Weighted clusters for the spin-1/2 Heisenberg model on a bond-depleted triangular lattice, J = (1, 0.3, 0.6, −0.6)

Spins 1/2 sit on an infinite triangular lattice with 1/3 of its bonds removed. Its 2D cell has eight sites (A1 to A4, B1, B2, C1, C2), and A2(−1,0) is A2 shifted by (−1,0) cells. Each cell's 16 bonds form four symmetry classes:
class 1, J₁ = 1: A1–A2, A1–A2(−1,0), A3–A4, A3–A4(−1,0) (making chains)
class 2, J₂ = 0.3: A1–B2, A2–B1, A3–B2(0,−1), A4–B1 (making three-site paths)
class 3, J₃ = 0.6: A1–C1, A2–C2(0,1), A3–C1, A4–C2 (making three-site paths)
class 4, J₄ = −0.6: A1–B1(−1,0), A2–B2, A3–B1, A4–B2(1,−1) (making three-site paths)
H = Σ J Sᵢ·Sⱼ counts each bond once, with ħ = 1. Bound the ground-state energy per site, e.

Bounds are rounded outwards (lower ones down, upper ones up). Unless stated otherwise, gaps and percentages come from the printed numbers.

Let c₁, c₂, c₃, c₄ be the means of ⟨S·S⟩ over each class. Then e = 0.5 c₁ + 0.15 c₂ + 0.3 c₃ − 0.3 c₄. Adding angular momenta shows −c₄ ≥ −1/4 on a bond, 2c₃ ≥ −1 on a two-arm star (C1, A1, A3), 2c₁ + c₃ ≥ −5/4 on a three-arm star (A1, A2, C1, A2(−1,0)) and 2c₁ + c₂ + c₃ ≥ −3/2 on a four-arm star (A1, A2, B2, C1, A2(−1,0)). Multiplying by 0.3, 0.025, 0.1 and 0.15 and summing gives e ≥ −0.4500.

Any state bounds e from above. These repeat a unit along the given cell vectors, perhaps with commuting or disjoint gates on top, so that interval arithmetic can evaluate them on the infinite lattice.
optimized unit | repeated by | e ≤
eight unentangled spins | (1,0) (0,1) | −0.3125 + 10⁻⁶
eight spins with 16 commuting gates exp(−iθSᶻSᶻ), one a bond, in local axes | (1,0) (0,1) | −0.3837
one 16-site cluster | (1,1) (1,−1) | −0.3718
one 16-site cluster joined by three 4-site gates | (1,1) (1,−1) | −0.3906

For Anderson's cluster bound, spread one cell's total couplings, 4 for c₁, 1.2 for c₂, 2.4 for c₃ and −2.4 for c₄, over the matching terms in a cluster, to make an operator W. Averaged over its symmetry copies, ⟨W⟩ = 8e in the ground state, so e ≥ λ/8 for its lowest eigenvalue λ. The weights can be tuned, and other terms added with weights that cancel over equivalent places, since neither changes that average. These are six of 48 clusters tried with tuned weights, each the best trade-off of bound and simplicity in its size range, except V, picked as a weaker contrast:
I, A1 with its five neighbours: A1, B1(−1,0), A2(−1,0), A2, B2, C1
II, A1 with its five neighbours and two further sites: A1, B1(−1,0), A2(−1,0), A2, B2, C1, B2(−1,0), A1(−1,0)
III, A1 with its five neighbours and four further sites: A1, B1(−1,0), A2(−1,0), A2, B2, C1, C2(−1,1), A4(−1,1), B2(−1,0), A1(−1,0)
IV, a class-1 bond with its seven neighbours and four further sites: A1, A2, B2, B1(−1,0), A2(−1,0), B1, A1(1,0), C1, C2(0,1), A3, A4(−1,0), A4, C2(−1,1)
V, B1 with its four neighbours and eight further sites: B1, A2, A4, A3, A1(1,0), C1, C1(1,0), A1, A3(1,0), B2, B2(1,−1), A2(1,0), A4(−1,0)
VI, a pentagon with its eight neighbours and one further site: A1, A2, B1, A3, C1, A4(−1,0), B1(−1,0), A1(1,0), A4, B2, A2(−1,0), B2(0,−1), C2(0,1), C2(−1,1)

The table has certified lower bounds on e, with the number of free weights in brackets. The gap is from a row's best bound to the best trial state's energy, relative to that energy's magnitude, 0.3906.
cluster | sites | bonds by class | equal weights | tuned weights | added pair terms | added four-site terms | gap | seconds
I | 6 | 2+2+1+2 | −0.4532 | −0.4357 (3) | none free | none free | 12% | <0.1
II | 8 | 3+3+1+3 | −0.4717 | −0.4300 (6) | −0.4238 (10) | −0.4237 (25) | 8.5% | 0.2
III | 10 | 3+3+3+4 | −0.4512 | −0.4197 (9) | −0.4160 (19) | not run | 6.5% | 0.3
IV | 13 | 5+5+4+4 | −0.4424 | −0.4170 (14) | −0.4119 (39) | not run | 5.5% | 8
V | 13 | 6+4+4+4 | −0.4393 | −0.4332 (5) | −0.4305 (9) | not run | 10% | 1
VI | 14 | 5+6+4+5 | −0.4398 | −0.4168 (16) | −0.4106 (48) | not run | 5.1% | 13
On VI, tuned weights close 47% of the gap from −0.4398 and added pair terms 13%. The 10 sites of III beat the 13 of V by 0.0145.

Number the sites of IV from 1 to 13. Each row's terms share its weight evenly.
for | terms | equal weight | mean in a ground state of that W | tuned weight
c₁ | 1–2 | 0.8 | −0.300 | 1.98
c₁ | 1–5 | 0.8 | −0.332 | 1.11
c₁ | 2–7 | 0.8 | −0.460 | 0.83
c₁ | 10–11 | 0.8 | −0.438 | 0.04
c₁ | 10–12 | 0.8 | −0.446 | 0.04
c₂ | 1–3 | 0.24 | −0.315 | 0.58
c₂ | 2–6 | 0.24 | −0.247 | 0.72
c₂ | 4–5 | 0.24 | −0.264 | −0.15
c₂ | 4–11 | 0.24 | −0.393 | 0.07
c₂ | 6–12 | 0.24 | −0.438 | −0.02
c₃ | 1–8 | 0.6 | −0.413 | 1.12
c₃ | 2–9 | 0.6 | −0.397 | 0.84
c₃ | 5–13 | 0.6 | −0.570 | 0.17
c₃ | 8–10 | 0.6 | −0.314 | 0.27
c₄ | 1–4 | −0.6 | 0.222 | −2.43
c₄ | 2–3 | −0.6 | 0.239 | −0.08
c₄ | 6–7 | −0.6 | 0.220 | 0.41
c₄ | 6–10 | −0.6 | 0.227 | −0.3
Equal weights let c₁ be −0.460 on 2–7 but −0.300 on the equivalent 1–2. Tuning gives these two terms the weights 0.83 and 2.0, and both means become −0.374 in a mixture of the tuned W's lowest states. For total Sᶻ = 1/2, 3/2, 5/2, 7/2, 9/2, W's lowest levels are −3.3354, −3.3260, −3.2726, −3.0709, −2.6595, and no other sector goes below the least of them. With these rounded weights, interval Cholesky factorization proves W ≥ −3.3355, so e ≥ −0.4170.

That optimum still tells apart operators that the lattice makes equivalent. Added terms equalize the sets (a), (b) and (c) in turn, each the best of up to four tried, using eight of the 25 further free weights.
set | added terms | mean just before its turn | weight
(a) | S·S on 2–4 | −0.251 | 0.31
(a) | S·S on 3–7 | −0.329 | −0.24
(a) | S·S on 6–11 | −0.386 | −0.07
(b) | S·S on 1–13 | 0.195 | −0.59
(b) | S·S on 2–8 | 0.223 | −0.04
(b) | S·S on 7–9 | 0.245 | 0.58
(b) | S·S on 8–11 | 0.227 | 0.05
(c) | S·S on 3–9 | −0.349 | −0.17
(c) | S·S on 3–13 | −0.314 | 0
(c) | S·S on 4–8 | −0.314 | 0.08
(c) | S·S on 6–8 | −0.304 | 0.09
The 18 earlier weights are now 1.9, 0.65, 1.32, 0.08, 0.05, 0.29, 0.91, −0.01, 0.02, −0.01, 0.83, 1.25, 0.04, 0.28, −0.59, −1.44, 0.09, −0.46. With this rounding, W ≥ −3.3081, so e ≥ −0.4136, a gain of 0.0034. With unrounded weights, the three steps bring 33.5%, 55.4% and 11.1% of the gain. The table's −0.4119 comes from a separate certificate, with all 39 free weights tuned to seven decimals.

The best lower bound is the table's entry for VI with added pair terms, whose certificate isn't printed. So −0.4106 ≤ e ≤ −0.3906, which is 0.0781 to 0.0981 below the unentangled state's −0.3125. Quantum Monte Carlo on 896 sites at temperature 1/40 gives an uncertified −0.3945 ± 0.0001, 81% of the way from the lower bound to the upper.
uncertified mean | optimum of cluster VI | best trial state | difference × coefficient in e
c₁ | −0.3701 | −0.3552 | 0.0075
c₂ | −0.3044 | −0.2839 | 0.0031
c₃ | −0.3683 | −0.3521 | 0.0049
c₄ | 0.2312 | 0.2163 | 0.0045
The last column adds up to 0.0200, which is cluster VI's gap.

Retuning cluster IV, without added terms, at other values of J₂ gives these bounds, beside its uncertified means:
J₂ | e ≥ | c₁ | c₂ | c₃ | c₄
−0.3 | −0.3454 | −0.39 | −0.14 | −0.38 | 0.18
−0.1 | −0.3632 | −0.39 | −0.21 | −0.38 | 0.21
0.1 | −0.3875 | −0.39 | −0.27 | −0.38 | 0.23
0.5 | −0.4506 | −0.36 | −0.35 | −0.37 | 0.23
0.7 | −0.4876 | −0.35 | −0.38 | −0.37 | 0.23
1.1 | −0.5689 | −0.32 | −0.43 | −0.36 | 0.22
Used as a trial state at another J₂, the original ground state has energy e + (0.5 c₂)(J₂ − 0.3), which can't be below that row's bound. Since e ≤ −0.3906, J₂ = 1.1 gives c₂ ≥ (−0.5689 + 0.3906)/0.4 ≥ −0.446 and J₂ = −0.3 gives c₂ ≤ (−0.3454 + 0.3906)/(−0.3) ≤ −0.150.